Building Bazley's bound for ¹A′, ³A′ and ³A″ in LiH₂³⁺ (triangle with sides R and 3R/2 at 90°, R = 1.25 bohr)

Two electrons move in the continuum around fixed nuclei: Li is a distance R from H(1) and H(2) is 3R/2 from it, at an angle of 90°, where R = 1.25. In atomic units Ĥ = h₁ + h₂ + 1/r₁₂, with h = −∇²/2 − 3/r_Li − 1/r_H(1) − 1/r_H(2). Energies omit the nuclear repulsion, 3/1.25 + 1/1.875 + 3/2.253 ≈ 4.265. The point group is Cs, with Li at (0.63, 0, 0), H(1) at (−0.38, −0.75, 0) and H(2) at (−1.50, 0.75, 0). In each of the sectors ¹A′ (totally symmetric), ³A′ and ³A″ (transforming like z), the levels are E₀ ≤ E₁ ≤ …, with each multiplet counted once. Which configurations carry the lower bound on E₀?

Bounds are rounded outwards (lower ones down, upper ones up). Gaps and percentages come from the printed numbers.

The states of h below −0.94 are counted by the eigenvalues above 1 of its Birman–Schwinger kernel. Expanding that in 1518 Sturmians, with a bound on the rest, shows that eigenvalue number 15 is at most 0.964, so there are only 14: 10×a′ + 4×a″. Gaussian orbitals |i⟩ approximate those, and 8×a′ + 3×a″ more, marked °, allow for correlation. Bounds on their residuals prove h ≥ Σ eᵢ|i⟩⟨i| − 0.94(1 − P), where P projects on all 25. These are the main ones used below, with their radius about the centre of charge, their mean inverse distance from each kind of centre (which shows where they sit) and their e:

orbital | √⟨r²⟩ | ⟨1/r_Li⟩ | ⟨1/r_H(1)⟩ | ⟨1/r_H(2)⟩ | e
1a′ | 0.824 | 2.98 | 0.84 | 0.45 | −5.763
2a′ | 1.29 | 0.90 | 1.32 | 0.68 | −2.846
3a′ | 1.59 | 0.75 | 0.76 | 0.75 | −2.336
1a″ | 1.58 | 0.84 | 0.67 | 0.44 | −2.153
4a′ | 2.1 | 0.82 | 0.51 | 0.36 | −1.913
5a′ | 2.1 | 0.65 | 0.54 | 0.90 | −1.672
6a′ | 2.3 | 0.54 | 0.60 | 0.49 | −1.402
2a″ | 2.5 | 0.50 | 0.48 | 0.49 | −1.322
7a′ | 2.9 | 0.46 | 0.50 | 0.38 | −1.259
4a″ | 3.4 | 0.42 | 0.37 | 0.29 | −1.082
10a′ | 4.0 | 0.40 | 0.30 | 0.24 | −0.978
15a′° | 2.2 | 0.79 | 1.30 | 0.89 | −0.376
7a″° | 2.2 | 1.20 | 0.65 | 0.40 | −0.252
17a′° | 2.3 | 1.64 | 0.70 | 0.42 | −0.017
18a′° | 1.2 | 2.50 | 1.60 | 0.56 | 1.383

Without repulsion a configuration has its bare energy, the sum of its e. A state with an electron outside P is only known to lie above −5.763 − 0.94 = −6.703, a ceiling on every bound from these orbitals. Bazley's projection restores part of the repulsion: by Cauchy–Schwarz, 1/r₁₂ is at least the operator that is (Q r₁₂ Q)⁻¹ on a set Q of configurations and 0 elsewhere, so that replacement lowers every level. A bound is set either by an eigenvalue of the matrix inside Q or by something left outside. Q starts from the lowest configuration. Each later step adds the lowest one outside if that holds the bound down, and otherwise the one that gains most at that step. The first few give a certificate: with their bare energies D on a diagonal and a rounded matrix M ≥ Q r₁₂ Q, completing squares in D + M⁻¹ − x leaves as many negative ones as there are eigenvalues below x. That is done with the exact M⁻¹ and shown rounded, without terms under 0.0005, and rounding M and x can leave it a little below the table's row for the same configurations. The conclusions use each table's last row, and not these short certificates.

¹A′ has 18·19/2 (a′⊗a′) + 7·8/2 (a″⊗a″) = 199 configurations. From above, 256 correlated Gaussians give −9.8205, which leaves 1.7055 to recover from bare (1a′)².

added to Q | its bare energy | bound set by | E₀ ≥ | recovered
(1a′)² | −5.763 − 5.763 = −11.526 | Q's matrix | −10.166 | 79.7%
1a′ 4a′ | −5.763 − 1.913 = −7.676 | Q's matrix | −10.143 | 81.1%
1a′ 2a′ | −5.763 − 2.846 = −8.609 | Q's matrix | −10.123 | 82.3%
1a′ 17a′° | −5.763 − 0.017 = −5.780 | Q's matrix | −10.106 | 83.3%
1a′ 10a′ | −5.763 − 0.978 = −6.741 | Q's matrix | −10.089 | 84.3%
1a′ 18a′° | −5.763 + 1.383 = −4.380 | Q's matrix | −10.070 | 85.4%
1a′ 5a′ | −5.763 − 1.672 = −7.435 | Q's matrix | −10.059 | 86.0%
all 199 |  | Q's matrix | −9.952 | 92.3%

For the first three, with x = −10.125:

rows of M | rows of M⁻¹, to four decimals | diagonal of D + M⁻¹ − x
0.736  −0.164  0.160 | 1.4150  0.1191  −0.1371 | 0.0140
−0.164  1.747  −0.175 | 0.1191  0.5892  0.0561 | 3.0382
0.160  −0.175  1.499 | −0.1371  0.0561  0.6883 | 2.2043

The quadratic form is about 3.038(v₂ + 0.039v₁ + 0.018v₃)² + 2.203(v₃ − 0.063v₁)² + 0.0006v₁². Outside Q nothing is below 1a′ 3a′ at −8.099, so E₀ ≥ −10.125, against the table's −10.123.

³A′ has 18·17/2 (a′⊗a′) + 7·6/2 (a″⊗a″) = 174 configurations. From above, 256 correlated Gaussians give −7.9245, which leaves 0.6845 to recover from bare 1a′ 2a′.

added to Q | its bare energy | bound set by | E₀ ≥ | recovered
1a′ 2a′ | −5.763 − 2.846 = −8.609 | 1a′ 3a′ | −8.099 | 74.5%
1a′ 3a′ | −5.763 − 2.336 = −8.099 | Q's matrix | −7.990 | 90.4%
1a′ 5a′ | −5.763 − 1.672 = −7.435 | Q's matrix | −7.983 | 91.5%
1a′ 7a′ | −5.763 − 1.259 = −7.022 | Q's matrix | −7.979 | 92.0%
2a′ 4a′ | −2.846 − 1.913 = −4.759 | Q's matrix | −7.974 | 92.8%
1a′ 6a′ | −5.763 − 1.402 = −7.165 | Q's matrix | −7.971 | 93.2%
1a′ 15a′° | −5.763 − 0.376 = −6.139 | Q's matrix | −7.967 | 93.8%
all 174 |  | Q's matrix | −7.935 | 98.5%

For the first three, with x = −7.984:

rows of M | rows of M⁻¹, to four decimals | diagonal of D + M⁻¹ − x
1.612  −0.135  0.256 | 0.6341  0.0361  −0.0673 | 0.0091
−0.135  1.746  −0.336 | 0.0361  0.5919  0.0849 | 0.4769
0.256  −0.336  2.233 | −0.0673  0.0849  0.4683 | 1.0173

The quadratic form is about 1.017(v₃ − 0.066v₁ + 0.083v₂)² + 0.470(v₂ + 0.089v₁)² + 0.0009v₁². Outside Q nothing is below 1a′ 4a′ at −7.676, so E₀ ≥ −7.984, against the table's −7.983.

³A″ has 18·7 (a′⊗a″) = 126 configurations. From above, 256 correlated Gaussians give −7.2245, which leaves 0.6915 to recover from bare 1a′ 1a″.

added to Q | its bare energy | bound set by | E₀ ≥ | recovered
1a′ 1a″ | −5.763 − 2.153 = −7.916 | Q's matrix | −7.292 | 90.2%
1a′ 4a″ | −5.763 − 1.082 = −6.845 | Q's matrix | −7.281 | 91.8%
1a′ 7a″° | −5.763 − 0.252 = −6.015 | Q's matrix | −7.267 | 93.9%
1a″ 4a′ | −2.153 − 1.913 = −4.066 | Q's matrix | −7.263 | 94.4%
1a′ 2a″ | −5.763 − 1.322 = −7.085 | Q's matrix | −7.260 | 94.9%
1a″ 17a′° | −2.153 − 0.017 = −2.170 | Q's matrix | −7.259 | 95.0%
4a′ 7a″° | −1.913 − 0.252 = −2.165 | Q's matrix | −7.257 | 95.3%
all 126 |  | Q's matrix | −7.236 | 98.3%

For the first three, with x = −7.268:

rows of M | rows of M⁻¹, to four decimals | diagonal of D + M⁻¹ − x
1.601  −0.389  −0.226 | 0.6729  0.1186  0.1377 | 0.0249
−0.389  3.160  −0.821 | 0.1186  0.3796  0.1869 | 0.8026
−0.226  −0.821  1.811 | 0.1377  0.1869  0.6541 | 1.9071

The quadratic form is about 1.907(v₃ + 0.072v₁ + 0.098v₂)² + 0.784(v₂ + 0.134v₁)² + 0.0008v₁². Outside Q nothing is below 1a′ 2a″ at −7.085, so E₀ ≥ −7.268, against the table's −7.267.

Taking out of the full Q every configuration with an orbital of one symmetry lowers the bounds by:

orbitals | ¹A′ | ³A′ | ³A″
a′ | 1.574 (to bare (1a′)²) | 0.674 (to bare 1a′ 2a′) | 0.680 (to bare 1a′ 1a″)
a″ | 0.019 | 0.002 | 0.680 (to bare 1a′ 1a″)

The full bounds took 17 s. In the vector that attains each (uncertified), the slack comes from the projected repulsion and from replacing h by e. Those two parts reach from the unrounded bound up to that vector's own true energy, and so need not add up to the gap to the Gaussians' upper bound. That gap is also given relative to the ionization energy (the ion's ground energy, from a separate trial function, less this level's upper bound: −5.762 + 9.820 = 4.058 for ¹A′, −5.762 + 7.924 = 2.162 for ³A′, −5.762 + 7.224 = 1.462 for ³A″).

sector | leading weights | true − projected repulsion | ⟨h₁ + h₂⟩ − bare | gap
¹A′ | (1a′)² 0.978, 1a′ 2a′ 0.0097, 1a′ 4a′ 0.0048 | 1.6222 − 1.4844 = 0.1378 | 0.0118 | 0.1315 (3.2%)
³A′ | 1a′ 2a′ 0.965, 1a′ 3a′ 0.013, 1a′ 5a′ 0.0084 | 0.6430 − 0.6364 = 0.0066 | 0.0063 | 0.0105 (0.49%)
³A″ | 1a′ 1a″ 0.954, 1a′ 4a″ 0.021, 1a′ 2a″ 0.018 | 0.6370 − 0.6293 = 0.0077 | 0.0088 | 0.0115 (0.79%)